First stop band for sound in a laminate of six layers

Longitudinal waves cross an infinite laminate of period 1, obeying −(p u′)′ = λ w u with λ = (2πν)². Its layers have thicknesses d = 0.2, 0.2, 0.05, 0.05, 0.45 and 0.05, moduli p = 1, 20, 5, 1, 10 and 4, and densities w = 1, 1.5, 1, 12, 12 and 1. Bound the frequencies ν₁ and ν₂ at the edges of the first gap.

Bounds are rounded outwards (lower ones down, upper ones up). Percentages come from the printed numbers, and those after “at least” are rounded down.

The edges are the two lowest antiperiodic eigenvalues λⱼ = 1/xⱼ, and by Hadamard's theorem the period's transfer matrix has (2 + tr T)/4 = Π(1 − λxⱼ). A layer with r = d/p, m = wd and φ² = λrm multiplies (u, pu′) by [[cos φ, r sin φ/φ], [−λm sin φ/φ, cos φ]]. The running product T is a power series with exact rational coefficients, shown here cut short and rounded:

through layer | r | m | T₁₁ | T₁₂ | T₂₁ | T₂₂
1 | 0.2 | 0.2 | 1 − 0.02λ + 6.6667×10⁻⁵λ² | 0.2 − 0.0013333λ | −0.2λ + 0.0013333λ² | 1 − 0.02λ + 6.6667×10⁻⁵λ²
2 | 0.01 | 0.3 | 1 − 0.0235λ + 0.00011138λ² | 0.21 − 0.0018383λ | −0.5λ + 0.0077833λ² | 1 − 0.0815λ + 0.00052704λ²
3 | 0.01 | 0.05 | 1 − 0.02875λ + 0.00019551λ² | 0.22 − 0.0027067λ | −0.55λ + 0.0090875λ² | 1 − 0.09225λ + 0.00064022λ²
4 | 0.05 | 0.6 | 1 − 0.07125λ + 0.0012561λ² | 0.27 − 0.010869λ | −1.15λ + 0.0375875λ² | 1 − 0.23925λ + 0.0043455λ²
5 | 0.045 | 5.4 | 1 − 0.2445λ + 0.016161λ² | 0.315 − 0.056263λ | −6.55λ + 0.78076λ² | 1 − 1.8188λ + 0.15362λ²
6 | 0.0125 | 0.05 | 1 − 0.32669λ + 0.026005λ² | 0.3275 − 0.079097λ | −6.6λ + 0.79504λ² | 1 − 1.8348λ + 0.15700λ²

The full, unrounded product has
(2 + tr T)/4 ≈ 1 − 0.540375 λ + 0.04575139 λ² − 0.001489250 λ³ + 2.544676×10⁻⁵ λ⁴ − 2.681058×10⁻⁷ λ⁵ + …

The xⱼ are the Green's operator's eigenvalues, all positive, and Newton's identities give its traces sₙ = Σ xⱼⁿ:
s₁ = Σr Σm/4 = 0.3275×6.6/4 = 0.540375
s₂ ≈ 0.540375 s₁ − 0.04575139 × 2 ≈ 0.2005024
s₃ ≈ 0.540375 s₂ − 0.04575139 s₁ + 0.001489250 × 3 ≈ 0.08809133
s₄ ≈ 0.540375 s₃ − 0.04575139 s₂ + 0.001489250 s₁ − 2.544676×10⁻⁵ × 4 ≈ 0.03913206
s₅ ≈ 0.540375 s₄ − 0.04575139 s₃ + 0.001489250 s₂ − 2.544676×10⁻⁵ s₁ + 2.681058×10⁻⁷ × 5 ≈ 0.01740187

Since x₁ ≤ s₁, ν₁ ≥ 0.216 (Lyapunov, Krein). The ratio sₙ/sₙ₋₁ bounds x₁ from below, being a weighted mean of the xⱼ. Likewise the roots of (s₃ − xs₂)(s₅ − xs₄) = (s₄ − xs₃)² are Ritz values, and bound x₁ and x₂ from below. From these s₂ to s₅, x² − 0.487519x + 0.0190227 ≈ 0, so x₁ ≥ 0.44474 and x₂ ≥ 0.0427. Each leaves less of s₅ for the other: x₁⁵ + x₂⁵ ≤ s₅, with x₂ ≤ x₁, gives x₁ ≤ 0.44476 and x₂ ≤ 0.0764. The exact traces confirm all four. Without rounding, in terms of ν = 1/(2π√x), and ending at other traces, against a true gap of about 0.4857 (uncertified, from the roots of 2 + tr T):

last trace | ν₁ | ν₂ | share of the gap proved
1 | ≥ 0.216 | ≥ 0.306 | none
2 | [0.237, 0.262] | ≥ 0.317 | 11.3%
3 | [0.2385, 0.2402] | ≥ 0.412 | 35.4%
4 | [0.238646, 0.238710] | [0.514, 0.985] | 56.7%
5 | [0.2386497, 0.2386513] | [0.617, 0.770] | 77.9%
6 | [0.2386498, 0.2386500] | [0.675, 0.737] | 89.8%
7 | [0.2386498, 0.2386499] | [0.704, 0.729] | 95.8%
8 | [0.2386498, 0.2386499] | [0.7168, 0.7257] | 98.4%
9 | [0.2386498, 0.2386499] | [0.7217, 0.7248] | 99.5%

Nine traces take 23 ms and forbid 0.2386499 < ν < 0.7217, a band 101% as wide as its central frequency. By their upper bounds, the two edges supply at least 82% and 8.9% of s₁, and 99% and 0.12% of s₃. The travel time is Σ√(rm) ≈ 0.200 + 0.0548 + 0.0224 + 0.173 + 0.493 + 0.0250, so Bragg's condition gives ν ≈ 0.516, inside the gap.